Bounds on the charge gap of a C₉H₇ radical with one triangle and one square in the Pariser–Parr–Pople model

The molecule is C₉H₇, with the SMILES [CH2]C1=CC(C2=CC2=C)=C1. Its nine carbons, numbered in that order, have one π orbital each, and the 10 bonds are 1–2–…–8, 2–9, 4–9 and 5–7. The Hamiltonian is H = −t Σ hᵢⱼ + U Σ nᵢ↑nᵢ↓ + Σ Vᵢⱼ(nᵢ − 1)(nⱼ − 1), where hᵢⱼ = Σσ (c†ᵢσ cⱼσ + h.c.) hops along a bond. Here t = 2.4 eV and U = 11.13 eV. The geometry is idealized as flat, with bonds of 1.4 Å, regular rings and radial bonds from the rings; 3–4–5–7 is trans. The last sum has each pair of atoms once. At r Å apart, Vᵢⱼ is the Mataga–Nishimoto form U/(1 + Ur/14.4) rounded to 0.01 eV, which at the shortest distances gives 5.35 eV at 1.40 Å, 4.40 eV at 1.98 Å and 3.71 eV at 2.59 Å.

E(N) is the lowest energy of this finite lattice model with N π electrons and any spin. We bound Δ = E(10) + E(8) − 2E(9), the model's ionization energy less its electron affinity.

Bounds are rounded outwards (lower ones down, upper ones up). Differences and percentages come from the printed numbers.

The Hückel levels are −5.929, −4.760, −1.905, −0.618, 0, 1.116, 2.983, 3.633 and 5.481 eV, so nine free electrons leave an open shell, with one in the orbital at 0 eV. Atom by atom, the frontier orbital is (0, 0, 0.71, 0, 0, 0, 0, 0, −0.71) at 0 eV. The interaction alone is least for occupations such as 111111110, 111111111 and 211111111, with 8, 9 and 10 electrons.

energy | N = 8 | N = 9 | N = 10 | second difference
free electrons | −26.424 | −26.424 | −26.424 | 0.000
least interaction energy | 0 | 0 | 11.13 | 11.13
best determinant found (upper bounds) | −17.389 | −14.231 | −5.568 | 5.505
Lanczos vector (upper bounds) | −18.670 | −15.894 | −6.945 | 6.173

The Lanczos vectors have spins 1, 1/2 and 1. To prove Δ > 0, lower bounds on E(8) and E(10) must add up to more than 2×(−15.894) = −31.788 eV. For each N we minimize ⟨H⟩ over moments for which ⟨A†B⟩ is a positive semidefinite matrix and ⟨A†(Σnᵢ − N)⟩ = 0, and verify the dual solution in interval arithmetic. For N = 9 every multiplet has a member with total Sᶻ = ½, so that is fixed too. Rung 0 draws A and B from 1, cᵢσ, nᵢ, nᵢ↑nᵢ↓, cᵢ↑cᵢ↓ and the spins Sᵢ, and each later rung adds a family, all together with adjoints, spin-rotated images and i ↔ j.

rung | added | most moments | seconds | E(8) ≥ | E(9) ≥ | E(10) ≥ | Δ ≥ | Δ ≤
0 | – | 495 | 0.5 | −26.784 | −25.779 | −15.355 | −10.351 | 25.943
1 | nᵢ↓cᵢ↑ on the 9 atoms | 711 | 0.8 | −22.005 | −18.727 | −10.442 | −0.659 | 11.839
2 | c†ᵢσ cⱼσ′ and cᵢσ cⱼσ′ on the 10 bonds | 2029 | 8.3 | −20.623 | −17.342 | −9.078 | 2.087 | 9.069
3 | Sᶻᵢcⱼ↑ + S⁻ᵢcⱼ↓ on the 10 bonds | 2829 | 18 | −19.782 | −16.570 | −8.188 | 3.818 | 7.525
4 | nᵢcⱼ↑ on the 10 bonds | 4141 | 47 | −19.539 | −16.427 | −7.963 | 4.286 | 7.239

Rung 2 is the first to prove Δ > 0. By the last, nine electrons are favoured over both 8 and 10 for every chemical potential between −15.894 + 19.539 = 3.645 and −7.963 + 15.894 = 7.931 eV. The last brackets on the three energies are 0.869, 0.533 and 1.018 eV wide, which makes that on Δ 2.953 eV wide, or 48% of the trial states' |Δ|.

Rung 3 gives these bounds when it is told less about the sector.

rung 3 with | E(8) ≥ | E(9) ≥ | E(10) ≥ | Δ ≥ | Δ ≤
no condition on Sᶻ | −19.782 | −16.673 | −8.188 | 3.818 | 7.731
only ⟨Σnᵢ⟩ = N | −19.783 | −16.674 | −8.189 | 3.816 | 7.733

These are some of the last rung's uncertified moments, with the trial states' in brackets.

moment | N = 8 | N = 9 | N = 10
⟨n₁⟩ | 0.874 (0.885) | 0.998 (0.996) | 1.147 (1.157)
⟨n₂⟩ | 0.948 (0.986) | 1.002 (1.001) | 1.089 (1.075)
⟨n₃⟩ | 0.912 (0.942) | 1.004 (0.998) | 1.126 (1.058)
⟨n₄⟩ | 0.969 (1.012) | 1.022 (1.012) | 1.126 (1.179)
⟨n₅⟩ | 0.843 (0.771) | 0.940 (0.944) | 1.029 (1.028)
⟨n₆⟩ | 0.757 (0.749) | 0.934 (0.925) | 1.121 (1.175)
⟨n₇⟩ | 0.880 (0.829) | 1.012 (1.021) | 1.015 (1.010)
Σ⟨nᵢ↑nᵢ↓⟩ | 0.844 (0.941) | 1.207 (1.252) | 1.865 (1.984)

For the plain Hubbard model on the same graph, in units of t, rung 2 gives:

model | E(8) | E(9) | E(10) | Δ ≥ | trial Δ | Δ ≤
Hubbard, U = 1t | [−9.579, −9.314] | [−9.154, −9.001] | [−8.422, −8.255] | 0.001 | 0.433 | 0.739
Hubbard, U = 2t | [−8.641, −8.152] | [−7.761, −7.354] | [−6.436, −5.856] | −0.369 | 0.700 | 1.514
Hubbard, U = 4t | [−7.350, −6.521] | [−5.827, −5.069] | [−3.193, −2.182] | −0.405 | 1.435 | 2.951